The saturation field of the Hubbard model with exchange on the chain of corner-sharing tetrahedra

Spin-½ electrons move on an infinite one-dimensional lattice with sites A, B and C in each cell. Each cell's bonds, with the far end's cell offset in brackets, are of three types:
  α: A–B, A–C, B–A(1), C–A(1)
  β: B–C
  γ: A–A(1)
Coordination numbers are 6 for A, and 3 for B and C.

  H = Σ_bonds [−t T_ij + J S_i·S_j] + Σ_sites U d_i,

with T_ij = Σ_σ (c†_iσ c_jσ + h.c.), n_i = n_i↑ + n_i↓, d_i = n_i↑ n_i↓ and S_i the spin at i. Here t = 1, J = 0.5 and U = 4. There is n = 1 electron per site. A field adds −ω times the total Sᶻ. What is the least ω = ω_c at which the state with all spins up is a ground state?

Bounds are rounded outwards (lower ones down, upper ones up), and Lanczos's values of Δ up. Percentages come from the printed bounds.

A lower bound on ω_c. The polarized state cannot hop, and is an eigenstate of H with energy 0.25 per site. If one flipped spin changes H by Δ, a dilute gas of them wins for ω < −Δ. Apply S⁻_A, summed over the cells R with phase exp(ikR) at k = π. Lanczos's recursion from this state has the diagonal elements −2, 2.8125, ≈2.9013, ≈2.0459, ≈3.2901 and squared couplings 16, 4233/256, ≈4.7585, ≈15.415. Numbers marked ≈ are rounded from exact fractions, which the later steps use. Two vectors give Δ = 13/32 − √(5929/1024 + 16) ≤ −4.2617, and further ones −4.8762, −4.9396 and −4.9652.
A larger basis has every configuration, up to translation, that H reaches in a few steps from a flip within one site. With 159 of them, the lowest Δ is about −3.979 at k = 0, −4.027 at π/6, −4.172 at π/3, −4.406 at π/2, −4.676 at 2π/3, −4.891 at 5π/6 and −4.973 at π. At k = π the proved bounds are:
steps | configurations | ω_c is at least
1 | 15 | 4.5434
2 | 33 | 4.9044
3 | 51 | 4.9616
4 | 69 | 4.9711
6 | 105 | 4.9730
Going on to 213 configurations adds nothing at this precision.
The flip can also fall apart. A hole at k = π changes H by at most −2.7500, and a distant down electron at k = 0 by at most −0.9732, so ω_c ≥ 3.7232, which is no better.

An upper bound. Spread the terms of one cell of H − ωSᶻ − μ Σ n_i over equivalent places in a cluster operator h, or in several (I, II, …). The whole is then a positive sum of symmetric copies of these, so if all spins up is lowest in each, it is an exact ground state. The table has the least ω for which this was proved, with each type of term's total shared equally and with the shares optimized. In equal sharing, each of several clusters counts once for every symmetric copy that it has per cell. The equivalent sites are B ~ C. Sites are named by position, so B1 is site B of cell 1.
row | sites | bonds | equal weights | optimized | excess over 4.973 | seconds
(a) | B0 C0; A0 B0; A0 A1 | 1β; 1α; 1γ | 12.276 | 8.403 | 69% | 0.1
(b) | A0 B0 C0; A0 B0 A1 | 2α 1β; 2α 1γ | 7.411 | 5.851 | 18% | 0.2
(c) | A0 B0 C0 A1 | 4α 1β 1γ | 5.665 | 5.665 | 14% | 0.1
(d) | A0 B0 C0 A1 B1 | 5α 1β 1γ | 6.165 | 5.665 | 14% | 0.3
(e) | A0 B0 C0 A1 B1 C1 | 6α 2β 1γ | 6.355 | 5.665 | 14% | 0.9
(f) | A0 B0 C0 A1 B1 C1 A2 | 8α 2β 2γ | 6.396 | 5.289 | 6.4% | 2

Row (a), with sites numbered from 1 as listed, has bonds β 12 in I, α 12 in II and γ 12 in III. At ω = 8.41 and μ = 2, take
  h on I = −T_12 + 0.5 S_1·S_2 − 0.265(d_1 + d_2)/2 + 0.132(n_1 + n_2)/2 − 4.77(Sᶻ_1 + Sᶻ_2)/2.
  h on II = −4 T_12 + 2 S_1·S_2 − 1.046 d_1 + 8.265 d_2 + 0.523 n_1 − 4.132 n_2 − 5.366 Sᶻ_1 − 12.05 Sᶻ_2.
  h on III = −T_12 + 0.5 S_1·S_2 + 5.046(d_1 + d_2)/2 − 2.523(n_1 + n_2)/2 − 3.044(Sᶻ_1 + Sᶻ_2)/2.
All spins up has −2.128, −11.817 and −3.92. With Sᶻ lower by ½, 1, 3/2, … the lowest levels exceed that by about 0.001, 0.003, 2.39, 4.77 on I; 0.003, 0.006, 10.31, 17.42 on II; 0.90, 0.001, 2.42, 3.04 on III. So ω_c ≤ 8.41. The table's 8.403 has a separate certificate, not shown, with less rounded coefficients.

Row (b) has bonds α 12 13, β 23 in I and α 12 23, γ 13 in II. At ω = 5.86 and μ = 0.669, take
  h on I = −0.292(T_12 + T_13)/2 − T_23 + 0.055(S_1·S_2 + S_1·S_3)/2 + 0.5 S_2·S_3 + 0.644(d_2 + d_3)/2 + 0.043 n_1 − 0.001(n_2 + n_3)/2 − 0.158 Sᶻ_1 − 4.847(Sᶻ_2 + Sᶻ_3)/2.
  h on II = −3.708(T_12 + T_23)/2 − T_13 + 1.945(S_1·S_2 + S_2·S_3)/2 + 0.5 S_1·S_3 + 4(d_1 + d_3)/2 + 7.356 d_2 − 0.712(n_1 + n_3)/2 − 1.337 n_2 − 5.702(Sᶻ_1 + Sᶻ_3)/2 − 6.873 Sᶻ_2.
All spins up has −2.32175 and −7.72525. The levels exceed that by about 0.002, 0.004, 0.02, 0.37, 2.66, 5.01 on I; 0.41, 0.003, 0.005, 2.36, 8.23, 12.58 on II. So ω_c ≤ 5.86. The table's 5.851 has a separate certificate.

Row (c) has bonds α 12 13 24 34, β 23, γ 14. At ω = 5.67 and μ = −0.082, take
  h = −4(T_12 + T_13 + T_24 + T_34)/4 − T_23 − T_14 + 2(S_1·S_2 + S_1·S_3 + S_2·S_4 + S_3·S_4)/4 + 0.5 S_2·S_3 + 0.5 S_1·S_4 + 4(d_1 + d_4)/2 + 8(d_2 + d_3)/2 + 0.082(n_1 + n_4)/2 + 0.164(n_2 + n_3)/2 − 5.67(Sᶻ_1 + Sᶻ_4)/2 − 11.34(Sᶻ_2 + Sᶻ_3)/2.
All spins up has −7.509. The levels exceed that by about 0.002, 0.003, 0.24, 1.58, 4.36, 8.54, 12.72, 17.01. So ω_c ≤ 5.67. The table's 5.665 has a separate certificate.

Row (f) is best, and equal weights reach only 5.665. Result: 4.973 ≤ ω_c ≤ 5.289. So no larger complex can lie more than 0.316 per flip below the best of the trial states. The upper bound comes from row (f), by a separate certificate that is not shown.